What an optimal P, Q and G certificate looks like

Example 1: [H₂Al···H···SiH₃]⁺ with H1 1.60 Å from Al and 2.16 Å from Si (singlet), in 3-21G

The reacting complex [H₂Al···H···SiH₃]⁺, with H1 1.60 Å from Al and 2.16 Å from Si, in a straight line. Its nuclei are fixed at these points, in Å:
H1 0 −0.383 0
Al 0 −1.983 0
H3 1.345 −2.759 0
H4 −1.345 −2.759 0
Si 0 1.777 0
H6 −1.377 2.264 0
H7 0.689 2.264 −1.193
H8 0.689 2.264 1.193
We keep 12 electrons in 28 localized RHF/3-21G orbitals, and freeze 20 core electrons. Filled in Hartree–Fock: 1 = σ(Al–H1–Si), 2 = σ(Al–H3), 3 = σ(Al–H4), 4 = σ(Si–H6), 5 = σ(Si–H7), 6 = σ(Si–H8). Empty: 7 = σ*(H1–Al), 8 = pz(Al), 9 = σ*(Al–H3), 10 = σ*(Al–H4), 11 = py(Si), 12 = σ*(Si–H6), 13 = σ*(Si–H7), 14 = σ*(Si–H8). Outer (empty, and beyond the valence shells): 15 = s on H1; 16–19 = s, px, py, pz on Al; 20 = s on H3; 21 = s on H4; 22–25 = s, px, py, pz on Si; 26 = s on H6; 27 = s on H7; 28 = s on H8.

H is the Hamiltonian in these orbitals, defined by its integrals rounded to doubles, and E₀ is its lowest singlet energy, in this finite basis and not the continuum. Energies are in millihartree, measured from the Hartree–Fock energy, rounded to −531.11223 hartree. Hartree–Fock means the solution that our iterations reach, which need not be the lowest. Bounds are proved, rounding errors included, and other numbers are only computed. The bounds are rounded outwards, and the windows between them come from the printed numbers. A solve can stop short of its optimum, usually by under 0.1 millihartree, so two solves of the same program can differ slightly.

A lower bound L comes from a semidefinite program that writes H − L as a sum of squares, plus terms that vanish at this electron number and spin. The P, Q and G conditions supply the squares O†O in which O is a sum of terms a_p a_q (P), of terms a†_p a†_q (Q), or of terms a†_p a_q and a constant (G).

An upper bound comes from a trial state, for which we try two or more choices of orbitals and starting point, suggested by a rough solve of a larger program that also has squares of cubic operators, and keep the most promising. Apart from the bound, we compute the state's second-order perturbation correction, from a random sample of its terms if there are too many to sum.

A selected-CI trial state of about 1 million determinants in localized orbitals gives E₀ ≤ −133.9, and second-order perturbation theory would lower its energy by 0.29. P, Q and G give E₀ ≥ −166.9, so the window between the bounds is 33.0 wide.

Each condition splits into blocks by the spin of O. Singlet P has the terms b(p,q) = (a_p↑ a_q↓ + a_q↑ a_p↓)/√2 and b(p,p) = a_p↑ a_p↓, and singlet Q has their adjoints. Singlet G has e(p,q) = (a†_p↑ a_q↑ + a†_p↓ a_q↓)/√2. For a triplet block we show one spin component, which carries the weight of all three. Every term of G has its Hartree–Fock mean subtracted. A block's weight is the sum of its squared coefficients, its rank counts its orthogonal squares that weigh over 1 millihartree, and its slack is the mean of its squares in the trial state. The slacks add up to the window, apart from rounding. A spin multiplet of squares counts once in the rank, and in full in the weight.
block | rank | weight | slack
singlet P | 237 | 19000 | 5.00
triplet P | 188 | 28000 | 4.03
singlet Q | 9 | 1500 | 3.37
triplet Q | 0 | under 1 | 0.00
singlet G | 114 | 16000 | 14.53
triplet G | 73 | 15000 | 5.97

Let Z be a block's Gram matrix, so that its squares sum to Σ Z_AB A†B over its terms A and B. A term's weight is Z_AA. Completing the square on A splits off Z_AA O†O, with O = Σ_B (Z_AB/Z_AA) B. The bound is tight only if O nearly annihilates the ground state. If Hartree–Fock dominates that state, O is built mostly of terms that annihilate Hartree–Fock, and uses the other terms X to cancel what correlation leaves. If X is nearly orthogonal to the rest of those, its best coefficient is about −Σ_B c_B ⟨X†B⟩/⟨X†X⟩, where the c_B are the coefficients of the terms that annihilate Hartree–Fock. Below, means are in the trial state, in thousandths.

Singlet P. Here are some of its heaviest terms.
term | orbitals | weight
b(21,10) | outer s(H4) and σ*(Al–H4) | 470
b(20,9) | outer s(H3) and σ*(Al–H3) | 470
b(21,21) | outer s(H4) | 460
b(20,20) | outer s(H3) | 450
b(15,1) | outer s(H1) and σ(Al–H1–Si) | 450
b(26,4) | outer s(H6) and σ(Si–H6) | 440
b(27,5) | outer s(H7) and σ(Si–H7) | 440
b(26,26) | outer s(H6) | 400

Complete the square on b(21,10). The largest term of O that doesn't annihilate Hartree–Fock is X = b(3,3), for σ(Al–H4), with ⟨X†X⟩ = 977. The largest that do are these.
term B | orbitals | coefficient | ⟨B†B⟩ | ⟨X†B⟩
b(21,10) | outer s(H4) and σ*(Al–H4) | 1.00 | 0.19 | −12
b(21,21) | outer s(H4) | 0.65 | 0.38 | −19
b(21,3) | outer s(H4) and σ(Al–H4) | −0.63 | 0.37 | −13
b(10,10) | σ*(Al–H4) | 0.39 | 11.6 | −103
b(10,3) | σ*(Al–H4) and σ(Al–H4) | −0.39 | 1.9 | 14
b(21,7) | outer s(H4) and σ*(H1–Al) | 0.07 | 0.066 | −2
b(21,9) | outer s(H4) and σ*(Al–H3) | 0.06 | 0.027 | 1
These suggest −(−1.00·12 − 0.65·19 + 0.63·13 − 0.39·103 − 0.39·14 − 0.07·2 + 0.06·1)/977 = 0.063 for the coefficient of X, and the certificate has 0.063.
With only the terms that annihilate Hartree–Fock, ⟨O†O⟩ would be 4.0. With all its terms it is 0.03.

Complete the square on b(15,1). The largest term of O that doesn't annihilate Hartree–Fock is X = b(1,1), for σ(Al–H1–Si), with ⟨X†X⟩ = 976. The largest that do are these.
term B | orbitals | coefficient | ⟨B†B⟩ | ⟨X†B⟩
b(15,1) | outer s(H1) and σ(Al–H1–Si) | 1.00 | 0.64 | −15
b(15,7) | outer s(H1) and σ*(H1–Al) | 0.45 | 0.28 | 13
b(7,1) | σ*(H1–Al) and σ(Al–H1–Si) | −0.43 | 3.3 | −5
b(15,15) | outer s(H1) | −0.40 | 0.29 | −17
b(15,11) | outer s(H1) and py(Si) | 0.33 | 0.73 | 25
These suggest −(−1.00·15 + 0.45·13 + 0.43·5 + 0.40·17 + 0.33·25)/976 = −0.008 for the coefficient of X, and the certificate has −0.040.
With only the terms that annihilate Hartree–Fock, ⟨O†O⟩ would be 1.5. With all its terms it is 0.08.

Triplet P. Here are some of its heaviest terms.
term | orbitals | weight
a20↑ a2↑ | outer s(H3) and σ(Al–H3) | 1500
a21↑ a3↑ | outer s(H4) and σ(Al–H4) | 1500
a28↑ a6↑ | outer s(H8) and σ(Si–H8) | 1400
a15↑ a1↑ | outer s(H1) and σ(Al–H1–Si) | 1200
a10↑ a3↑ | σ*(Al–H4) and σ(Al–H4) | 560
a20↑ a9↑ | outer s(H3) and σ*(Al–H3) | 470
a21↑ a10↑ | outer s(H4) and σ*(Al–H4) | 470
a12↑ a4↑ | σ*(Si–H6) and σ(Si–H6) | 450

Complete the square on a20↑ a2↑. Its largest terms are these.
term B | orbitals | coefficient | ⟨B†B⟩
a20↑ a2↑ | outer s(H3) and σ(Al–H3) | 1.00 | 0.094
a9↑ a2↑ | σ*(Al–H3) and σ(Al–H3) | 0.31 | 1.3
a20↑ a9↑ | outer s(H3) and σ*(Al–H3) | −0.24 | 0.0035
a20↑ a3↑ | outer s(H3) and σ(Al–H4) | −0.14 | 0.75
a20↑ a1↑ | outer s(H3) and σ(Al–H1–Si) | −0.10 | 0.77
a7↑ a2↑ | σ*(H1–Al) and σ(Al–H3) | 0.08 | 5.0
a17↑ a2↑ | outer px(Al) and σ(Al–H3) | 0.05 | 0.82
a20↑ a10↑ | outer s(H3) and σ*(Al–H4) | −0.05 | 0.014
With only the terms that annihilate Hartree–Fock, ⟨O†O⟩ would be 0.01. With all its terms it is 0.01.

Complete the square on a21↑ a10↑. Its largest terms are these.
term B | orbitals | coefficient | ⟨B†B⟩
a21↑ a10↑ | outer s(H4) and σ*(Al–H4) | 1.00 | 0.0035
a21↑ a3↑ | outer s(H4) and σ(Al–H4) | −0.77 | 0.095
a10↑ a3↑ | σ*(Al–H4) and σ(Al–H4) | −0.27 | 1.3
a21↑ a16↑ | outer s(H4) and outer s(Al) | 0.11 | 0.0038
a21↑ a11↑ | outer s(H4) and py(Si) | 0.07 | 0.024
a21↑ a9↑ | outer s(H4) and σ*(Al–H3) | 0.07 | 0.014
a17↑ a3↑ | outer px(Al) and σ(Al–H4) | 0.06 | 0.82
With only the terms that annihilate Hartree–Fock, ⟨O†O⟩ would be 0.01. With all its terms it is 0.01.

Singlet Q. Here are some of its heaviest terms.
term | orbitals | weight
b(1,1)† | σ(Al–H1–Si) | 230
b(5,5)† | σ(Si–H7) | 220
b(4,4)† | σ(Si–H6) | 220
b(2,2)† | σ(Al–H3) | 210
b(6,5)† | σ(Si–H8) and σ(Si–H7) | 16
b(5,4)† | σ(Si–H7) and σ(Si–H6) | 16
b(3,2)† | σ(Al–H4) and σ(Al–H3) | 15
b(9,2)† | σ*(Al–H3) and σ(Al–H3) | 10

Complete the square on b(1,1)†. The largest term of O that doesn't annihilate Hartree–Fock is X = b(11,11)†, for py(Si), with ⟨X†X⟩ = 979. The largest that do are these.
term B | orbitals | coefficient | ⟨B†B⟩ | ⟨X†B⟩
b(1,1)† | σ(Al–H1–Si) | 1.00 | 13.0 | −69
b(11,1)† | py(Si) and σ(Al–H1–Si) | 0.12 | 13.4 | 38
b(10,1)† | σ*(Al–H4) and σ(Al–H1–Si) | −0.04 | 17.9 | 0
b(9,1)† | σ*(Al–H3) and σ(Al–H1–Si) | −0.04 | 17.9 | 0
b(7,3)† | σ*(H1–Al) and σ(Al–H4) | −0.04 | 18.6 | 0
b(7,2)† | σ*(H1–Al) and σ(Al–H3) | −0.04 | 18.6 | 0
b(3,1)† | σ(Al–H4) and σ(Al–H1–Si) | −0.04 | 1.4 | 12
b(2,1)† | σ(Al–H3) and σ(Al–H1–Si) | −0.04 | 1.4 | 12
These suggest −(−1.00·69 + 0.12·38 − 0.04·12 − 0.04·12)/979 = 0.067 for the coefficient of X, and the certificate has 0.094.
With only the terms that annihilate Hartree–Fock, ⟨O†O⟩ would be 13.2. With all its terms it is 3.5.

Singlet G. Here are some of its heaviest terms.
term | orbitals | weight
e(6,28) | outer s(H8) → σ(Si–H8) | 490
e(2,20) | outer s(H3) → σ(Al–H3) | 470
e(3,21) | outer s(H4) → σ(Al–H4) | 470
e(1,15) | outer s(H1) → σ(Al–H1–Si) | 370
e(4,12) | σ*(Si–H6) → σ(Si–H6) | 300
e(6,14) | σ*(Si–H8) → σ(Si–H8) | 300
e(4,23) | outer px(Si) → σ(Si–H6) | 270
e(3,10) | σ*(Al–H4) → σ(Al–H4) | 230

Complete the square on e(6,28). The largest term of O that doesn't annihilate Hartree–Fock is X = e(28,6), for σ(Si–H8) → outer s(H8), with ⟨X†X⟩ = 983. The largest that do are these.
term B | orbitals | coefficient | ⟨B†B⟩ | ⟨X†B⟩
e(6,28) | outer s(H8) → σ(Si–H8) | 1.00 | 0.91 | −20
e(6,25) | outer pz(Si) → σ(Si–H8) | 0.21 | 1.5 | −8
e(4,28) | outer s(H8) → σ(Si–H6) | −0.16 | 0.070 | 2
e(5,28) | outer s(H8) → σ(Si–H7) | −0.16 | 0.070 | 2
e(6,14) | σ*(Si–H8) → σ(Si–H8) | 0.16 | 12.2 | −9
e(6,23) | outer px(Si) → σ(Si–H8) | 0.12 | 0.58 | −5
These suggest −(−1.00·20 − 0.21·8 − 0.16·2 − 0.16·2 − 0.16·9 − 0.12·5)/983 = 0.025 for the coefficient of X, and the certificate has 0.029.
With only the terms that annihilate Hartree–Fock, ⟨O†O⟩ would be 2.1. With all its terms it is 0.09.

Complete the square on e(4,12). The largest term of O that doesn't annihilate Hartree–Fock is X = e(12,4), for σ(Si–H6) → σ*(Si–H6), with ⟨X†X⟩ = 982. The largest that do are these.
term B | orbitals | coefficient | ⟨B†B⟩ | ⟨X†B⟩
e(4,12) | σ*(Si–H6) → σ(Si–H6) | 1.00 | 12.2 | −100
e(4,23) | outer px(Si) → σ(Si–H6) | 0.31 | 2.0 | −8
e(26,26) | outer s(H6) | −0.30 | 1.3 | 0
e(4,4) | σ(Si–H6) | −0.25 | 30.2 | −2
e(4,26) | outer s(H6) → σ(Si–H6) | 0.25 | 0.91 | −9
e(4,22) | outer s(Si) → σ(Si–H6) | −0.23 | 0.48 | −3
e(12,12) | σ*(Si–H6) | −0.22 | 24.8 | 2
These suggest −(−1.00·100 − 0.31·8 + 0.25·2 − 0.25·9 + 0.23·3 − 0.22·2)/982 = 0.106 for the coefficient of X, and the certificate has 0.138.
With only the terms that annihilate Hartree–Fock, ⟨O†O⟩ would be 20.6. With all its terms it is 1.6.

Triplet G. Here are some of its heaviest terms.
term | orbitals | weight
a†4↓ a26↑ | outer s(H6) → σ(Si–H6) | 940
a†1↓ a15↑ | outer s(H1) → σ(Al–H1–Si) | 830
a†3↓ a21↑ | outer s(H4) → σ(Al–H4) | 720
a†6↓ a14↑ | σ*(Si–H8) → σ(Si–H8) | 270
a†4↓ a12↑ | σ*(Si–H6) → σ(Si–H6) | 270
a†10↓ a21↑ | outer s(H4) → σ*(Al–H4) | 270
a†9↓ a20↑ | outer s(H3) → σ*(Al–H3) | 270
a†2↓ a9↑ | σ*(Al–H3) → σ(Al–H3) | 260

Complete the square on a†4↓ a26↑. The largest term of O that doesn't annihilate Hartree–Fock is X = a†12↓ a4↑, for σ(Si–H6) → σ*(Si–H6), with ⟨X†X⟩ = 981. The largest that do are these.
term B | orbitals | coefficient | ⟨B†B⟩ | ⟨X†B⟩
a†4↓ a26↑ | outer s(H6) → σ(Si–H6) | 1.00 | 0.67 | 9
a†4↓ a12↑ | σ*(Si–H6) → σ(Si–H6) | 0.32 | 11.5 | 100
a†26↓ a26↑ | outer s(H6) | −0.18 | 0.44 | 0
a†12↓ a26↑ | outer s(H6) → σ*(Si–H6) | −0.11 | 0.77 | −6
a†23↓ a26↑ | outer s(H6) → outer px(Si) | 0.10 | 0.78 | 0
a†5↓ a26↑ | outer s(H6) → σ(Si–H7) | −0.08 | 0.062 | 0
These suggest −(1.00·9 + 0.32·100 + 0.11·6)/981 = −0.042 for the coefficient of X, and the certificate has −0.042.
With only the terms that annihilate Hartree–Fock, ⟨O†O⟩ would be 2.5. With all its terms it is 0.05.

Complete the square on a†6↓ a14↑. The largest term of O that doesn't annihilate Hartree–Fock is X = a†14↓ a6↑, for σ(Si–H8) → σ*(Si–H8), with ⟨X†X⟩ = 981. The largest that do are these.
term B | orbitals | coefficient | ⟨B†B⟩ | ⟨X†B⟩
a†6↓ a28↑ | outer s(H8) → σ(Si–H8) | 1.12 | 0.67 | 9
a†6↓ a14↑ | σ*(Si–H8) → σ(Si–H8) | 1.00 | 11.5 | 100
a†14↓ a28↑ | outer s(H8) → σ*(Si–H8) | −0.30 | 0.77 | −6
a†28↓ a28↑ | outer s(H8) | −0.27 | 0.44 | 0
a†6↓ a6↑ | σ(Si–H8) | 0.26 | 3.7 | −3
These suggest −(1.12·9 + 1.00·100 + 0.30·6 − 0.26·3)/981 = −0.113 for the coefficient of X, and the certificate has −0.130.
With only the terms that annihilate Hartree–Fock, ⟨O†O⟩ would be 16.6. With all its terms it is 0.95.

Example 2: the cation H₄NSi⁺ (SMILES N[SiH2+]) with its H3–N–Si–H5 dihedral at 150°, in cc-pVDZ

The definitions and methods carry over from above, with every symbol now referring to this example.

The cation H₄NSi⁺ (SMILES N[SiH2+]), turned about its N–Si bond so that the dihedral H3–N–Si–H5 is 150° (from 0°). Its nuclei are fixed at these points, in Å:
N 0 0 1.074
Si 0 0 −0.595
H3 −0.827 −0.121 1.654
H4 0.827 0.121 1.654
H5 1.201 −0.477 −1.249
H6 −1.201 0.477 −1.249
We keep 12 electrons in 46 localized RHF/cc-pVDZ orbitals, and freeze 12 core electrons. Filled in Hartree–Fock: 1 = σ(N–Si), 2 = π(N–Si), 3 = σ(N–H3), 4 = σ(N–H4), 5 = σ(Si–H5), 6 = σ(Si–H6). Empty: 7 = σ*(N–Si), 8 = π*(N–Si), 9 = σ*(N–H3), 10 = σ*(N–H4), 11 = σ*(Si–H5), 12 = σ*(Si–H6). Outer (empty, and beyond the valence shells): 13–21 = s, px, py, pz, dxy, dyz, dz², dxz, dx²−y² on N; 22–30 = s, px, py, pz, dxy, dyz, dz², dxz, dx²−y² on Si; 31–34 = s, px, py, pz on H3; 35–38 = s, px, py, pz on H4; 39–42 = s, px, py, pz on H5; 43–46 = s, px, py, pz on H6.

Energies are in millihartree, measured from the Hartree–Fock energy, rounded to −345.45191 hartree.

A selected-CI trial state of about 1 million determinants in localized orbitals gives E₀ ≤ −287.3, and second-order perturbation theory would lower its energy by 5.2. P, Q and G give E₀ ≥ −360.8, so the window between the bounds is 73.5 wide.

block | rank | weight | slack
singlet P | 814 | 80000 | 12.27
triplet P | 701 | 170000 | 10.92
singlet Q | 11 | 1100 | 3.34
triplet Q | 0 | under 1 | 0.00
singlet G | 245 | 70000 | 34.63
triplet G | 159 | 40000 | 12.24

Singlet P. Here are some of its heaviest terms.
term | orbitals | weight
b(45,45) | outer py(H6) | 590
b(40,40) | outer px(H5) | 560
b(42,42) | outer pz(H5) | 550
b(36,36) | outer px(H4) | 500
b(32,32) | outer px(H3) | 500
b(38,38) | outer pz(H4) | 470
b(37,37) | outer py(H4) | 460
b(41,40) | outer py(H5) and outer px(H5) | 440

Complete the square on b(45,45). The largest term of O that doesn't annihilate Hartree–Fock is X = b(6,6), for σ(Si–H6), with ⟨X†X⟩ = 976. The largest that do are these.
term B | orbitals | coefficient | ⟨B†B⟩ | ⟨X†B⟩
b(45,45) | outer py(H6) | 1.00 | 0.63 | −24
b(46,46) | outer pz(H6) | 0.31 | 0.55 | −23
b(43,12) | outer s(H6) and σ*(Si–H6) | 0.27 | 0.30 | −16
b(44,44) | outer px(H6) | 0.25 | 0.50 | −22
b(12,12) | σ*(Si–H6) | 0.23 | 7.2 | −79
b(12,6) | σ*(Si–H6) and σ(Si–H6) | −0.20 | 3.6 | 6
b(43,6) | outer s(H6) and σ(Si–H6) | −0.20 | 0.27 | −3
These suggest −(−1.00·24 − 0.31·23 − 0.27·16 − 0.25·22 − 0.23·79 − 0.20·6 + 0.20·3)/976 = 0.061 for the coefficient of X, and the certificate has 0.077.
With only the terms that annihilate Hartree–Fock, ⟨O†O⟩ would be 5.2. With all its terms it is 0.08.

Complete the square on b(36,36). The largest term of O that doesn't annihilate Hartree–Fock is X = b(4,4), for σ(N–H4), with ⟨X†X⟩ = 975. The largest that do are these.
term B | orbitals | coefficient | ⟨B†B⟩ | ⟨X†B⟩
b(36,36) | outer px(H4) | 1.00 | 0.15 | −12
b(36,10) | outer px(H4) and σ*(N–H4) | −0.25 | 0.048 | −3
b(35,10) | outer s(H4) and σ*(N–H4) | 0.25 | 0.28 | −16
b(10,10) | σ*(N–H4) | 0.24 | 5.8 | −71
b(35,35) | outer s(H4) | 0.17 | 0.18 | −13
b(38,38) | outer pz(H4) | 0.16 | 0.22 | −14
b(37,37) | outer py(H4) | 0.14 | 0.28 | −16
b(35,4) | outer s(H4) and σ(N–H4) | −0.14 | 0.51 | 0
These suggest −(−1.00·12 + 0.25·3 − 0.25·16 − 0.24·71 − 0.17·13 − 0.16·14 − 0.14·16)/975 = 0.040 for the coefficient of X, and the certificate has 0.054.
With only the terms that annihilate Hartree–Fock, ⟨O†O⟩ would be 2.0. With all its terms it is 0.14.

Triplet P. Here are some of its heaviest terms.
term | orbitals | weight
a32↑ a3↑ | outer px(H3) and σ(N–H3) | 2400
a34↑ a3↑ | outer pz(H3) and σ(N–H3) | 2200
a40↑ a5↑ | outer px(H5) and σ(Si–H5) | 2100
a44↑ a6↑ | outer px(H6) and σ(Si–H6) | 2100
a42↑ a5↑ | outer pz(H5) and σ(Si–H5) | 1900
a33↑ a3↑ | outer py(H3) and σ(N–H3) | 1900
a41↑ a5↑ | outer py(H5) and σ(Si–H5) | 1800
a17↑ a2↑ | outer dxy(N) and π(N–Si) | 1200

Complete the square on a32↑ a3↑. Its largest terms are these.
term B | orbitals | coefficient | ⟨B†B⟩
a32↑ a3↑ | outer px(H3) and σ(N–H3) | 1.00 | 0.092
a34↑ a3↑ | outer pz(H3) and σ(N–H3) | −0.16 | 0.15
a32↑ a1↑ | outer px(H3) and σ(N–Si) | −0.16 | 0.43
a31↑ a3↑ | outer s(H3) and σ(N–H3) | −0.12 | 0.13
a33↑ a2↑ | outer py(H3) and π(N–Si) | 0.08 | 0.45
With only the terms that annihilate Hartree–Fock, ⟨O†O⟩ would be 0.02. With all its terms it is 0.02.

Complete the square on a41↑ a5↑. Its largest terms are these.
term B | orbitals | coefficient | ⟨B†B⟩
a41↑ a5↑ | outer py(H5) and σ(Si–H5) | 1.00 | 0.051
a41↑ a11↑ | outer py(H5) and σ*(Si–H5) | −0.30 | 0.011
a41↑ a39↑ | outer py(H5) and outer s(H5) | −0.14 | under 0.001
a41↑ a6↑ | outer py(H5) and σ(Si–H6) | −0.11 | 1.1
a41↑ a1↑ | outer py(H5) and σ(N–Si) | −0.11 | 1.1
a40↑ a5↑ | outer px(H5) and σ(Si–H5) | −0.10 | 0.075
a30↑ a5↑ | outer dx²−y²(Si) and σ(Si–H5) | −0.07 | 1.1
a41↑ a2↑ | outer py(H5) and π(N–Si) | 0.07 | 1.1
With only the terms that annihilate Hartree–Fock, ⟨O†O⟩ would be 0.01. With all its terms it is 0.01.

Singlet Q. Here are some of its heaviest terms.
term | orbitals | weight
b(4,4)† | σ(N–H4) | 190
b(5,5)† | σ(Si–H5) | 150
b(1,1)† | σ(N–Si) | 140
b(2,2)† | π(N–Si) | 76
b(2,1)† | π(N–Si) and σ(N–Si) | 67
b(4,2)† | σ(N–H4) and π(N–Si) | 34
b(4,1)† | σ(N–H4) and σ(N–Si) | 11

Complete the square on b(4,4)†. The largest term of O that doesn't annihilate Hartree–Fock is X = b(10,10)†, for σ*(N–H4), with ⟨X†X⟩ = 984. The largest that do are these.
term B | orbitals | coefficient | ⟨B†B⟩ | ⟨X†B⟩
b(4,4)† | σ(N–H4) | 1.00 | 9.0 | −71
b(1,1)† | σ(N–Si) | 0.15 | 6.4 | −10
b(2,2)† | π(N–Si) | 0.14 | 14.7 | −10
b(3,3)† | σ(N–H3) | 0.14 | 9.0 | −8
b(8,2)† | π*(N–Si) and π(N–Si) | 0.05 | 31.3 | 1
b(10,1)† | σ*(N–H4) and σ(N–Si) | 0.05 | 16.9 | 1
b(9,3)† | σ*(N–H3) and σ(N–H3) | 0.04 | 13.3 | 0
b(4,2)† | σ(N–H4) and π(N–Si) | −0.04 | 4.2 | 5
These suggest −(−1.00·71 − 0.15·10 − 0.14·10 − 0.14·8 + 0.05·1 + 0.05·1 − 0.04·5)/984 = 0.076 for the coefficient of X, and the certificate has 0.093.
With only the terms that annihilate Hartree–Fock, ⟨O†O⟩ would be 11.6. With all its terms it is 2.9.

Singlet G. Here are some of its heaviest terms.
term | orbitals | weight
e(3,32) | outer px(H3) → σ(N–H3) | 1300
e(3,34) | outer pz(H3) → σ(N–H3) | 1100
e(5,40) | outer px(H5) → σ(Si–H5) | 990
e(6,46) | outer pz(H6) → σ(Si–H6) | 920
e(6,45) | outer py(H6) → σ(Si–H6) | 850
e(1,20) | outer dxz(N) → σ(N–Si) | 680
e(1,19) | outer dz²(N) → σ(N–Si) | 640
e(2,17) | outer dxy(N) → π(N–Si) | 640

Complete the square on e(3,32). The largest term of O that doesn't annihilate Hartree–Fock is X = e(9,3), for σ(N–H3) → σ*(N–H3), with ⟨X†X⟩ = 984. The largest that do are these.
term B | orbitals | coefficient | ⟨B†B⟩ | ⟨X†B⟩
e(3,32) | outer px(H3) → σ(N–H3) | 1.00 | 0.46 | 2
e(3,31) | outer s(H3) → σ(N–H3) | −0.17 | 0.86 | −11
e(3,34) | outer pz(H3) → σ(N–H3) | −0.16 | 0.55 | −2
e(2,33) | outer py(H3) → π(N–Si) | 0.13 | 0.66 | 17
e(1,32) | outer px(H3) → σ(N–Si) | −0.13 | 0.061 | −3
e(3,9) | σ*(N–H3) → σ(N–H3) | −0.13 | 11.3 | −71
e(4,20) | outer dxz(N) → σ(N–H4) | −0.09 | 1.0 | −6
e(3,13) | outer s(N) → σ(N–H3) | 0.08 | 0.43 | 5
These suggest −(1.00·2 + 0.17·11 + 0.16·2 + 0.13·17 + 0.13·3 + 0.13·71 + 0.09·6 + 0.08·5)/984 = −0.017 for the coefficient of X, and the certificate has −0.026.
With only the terms that annihilate Hartree–Fock, ⟨O†O⟩ would be 2.1. With all its terms it is 0.18.

Complete the square on e(5,40). The largest term of O that doesn't annihilate Hartree–Fock is X = e(40,5), for σ(Si–H5) → outer px(H5), with ⟨X†X⟩ = 980. The largest that do are these.
term B | orbitals | coefficient | ⟨B†B⟩ | ⟨X†B⟩
e(5,40) | outer px(H5) → σ(Si–H5) | 1.00 | 0.98 | −22
e(11,40) | outer px(H5) → σ*(Si–H5) | −0.19 | 0.98 | 0
e(39,40) | outer px(H5) → outer s(H5) | −0.17 | 1.1 | 0
e(40,39) | outer s(H5) → outer px(H5) | 0.13 | 1.0 | −2
e(40,40) | outer px(H5) | −0.13 | 1.5 | 3
e(5,39) | outer s(H5) → σ(Si–H5) | 0.10 | 0.94 | −10
e(5,5) | σ(Si–H5) | −0.09 | 35.6 | −3
e(6,29) | outer dxz(Si) → σ(Si–H6) | 0.09 | 0.90 | −1
These suggest −(−1.00·22 − 0.13·2 − 0.13·3 − 0.10·10 + 0.09·3 − 0.09·1)/980 = 0.024 for the coefficient of X, and the certificate has 0.026.
With only the terms that annihilate Hartree–Fock, ⟨O†O⟩ would be 1.2. With all its terms it is 0.11.

Triplet G. Here are some of its heaviest terms.
term | orbitals | weight
a†3↓ a32↑ | outer px(H3) → σ(N–H3) | 1200
a†4↓ a38↑ | outer pz(H4) → σ(N–H4) | 1100
a†5↓ a40↑ | outer px(H5) → σ(Si–H5) | 990
a†6↓ a44↑ | outer px(H6) → σ(Si–H6) | 980
a†3↓ a33↑ | outer py(H3) → σ(N–H3) | 850
a†5↓ a42↑ | outer pz(H5) → σ(Si–H5) | 800
a†6↓ a46↑ | outer pz(H6) → σ(Si–H6) | 800
a†5↓ a41↑ | outer py(H5) → σ(Si–H5) | 740

Complete the square on a†3↓ a32↑. The largest term of O that doesn't annihilate Hartree–Fock is X = a†32↓ a3↑, for σ(N–H3) → outer px(H3), with ⟨X†X⟩ = 983. The largest that do are these.
term B | orbitals | coefficient | ⟨B†B⟩ | ⟨X†B⟩
a†3↓ a32↑ | outer px(H3) → σ(N–H3) | 1.00 | 0.30 | 12
a†3↓ a34↑ | outer pz(H3) → σ(N–H3) | −0.19 | 0.39 | 2
a†1↓ a32↑ | outer px(H3) → σ(N–Si) | −0.13 | 0.024 | −2
a†3↓ a16↑ | outer pz(N) → σ(N–H3) | −0.13 | 0.22 | 1
a†2↓ a33↑ | outer py(H3) → π(N–Si) | 0.11 | 0.11 | 1
a†4↓ a20↑ | outer dxz(N) → σ(N–H4) | −0.10 | 0.37 | 0
These suggest −(1.00·12 − 0.19·2 + 0.13·2 − 0.13·1 + 0.11·1)/983 = −0.012 for the coefficient of X, and the certificate has −0.014.
With only the terms that annihilate Hartree–Fock, ⟨O†O⟩ would be 0.30. With all its terms it is 0.06.

Complete the square on a†5↓ a40↑. The largest term of O that doesn't annihilate Hartree–Fock is X = a†40↓ a5↑, for σ(Si–H5) → outer px(H5), with ⟨X†X⟩ = 980. The largest that do are these.
term B | orbitals | coefficient | ⟨B†B⟩ | ⟨X†B⟩
a†5↓ a40↑ | outer px(H5) → σ(Si–H5) | 1.00 | 0.86 | 22
a†5↓ a42↑ | outer pz(H5) → σ(Si–H5) | −0.17 | 0.93 | 1
a†5↓ a41↑ | outer py(H5) → σ(Si–H5) | −0.13 | 1.0 | 1
a†5↓ a29↑ | outer dxz(Si) → σ(Si–H5) | −0.10 | 0.48 | 6
a†1↓ a40↑ | outer px(H5) → σ(N–Si) | −0.08 | 0.026 | −2
a†5↓ a26↑ | outer dxy(Si) → σ(Si–H5) | −0.07 | 0.65 | 5
a†6↓ a40↑ | outer px(H5) → σ(Si–H6) | −0.06 | 0.046 | −2
a†5↓ a27↑ | outer dyz(Si) → σ(Si–H5) | 0.06 | 0.45 | −5
These suggest −(1.00·22 − 0.17·1 − 0.13·1 − 0.10·6 + 0.08·2 − 0.07·5 + 0.06·2 − 0.06·5)/980 = −0.021 for the coefficient of X, and the certificate has −0.021.
With only the terms that annihilate Hartree–Fock, ⟨O†O⟩ would be 0.69. With all its terms it is 0.03.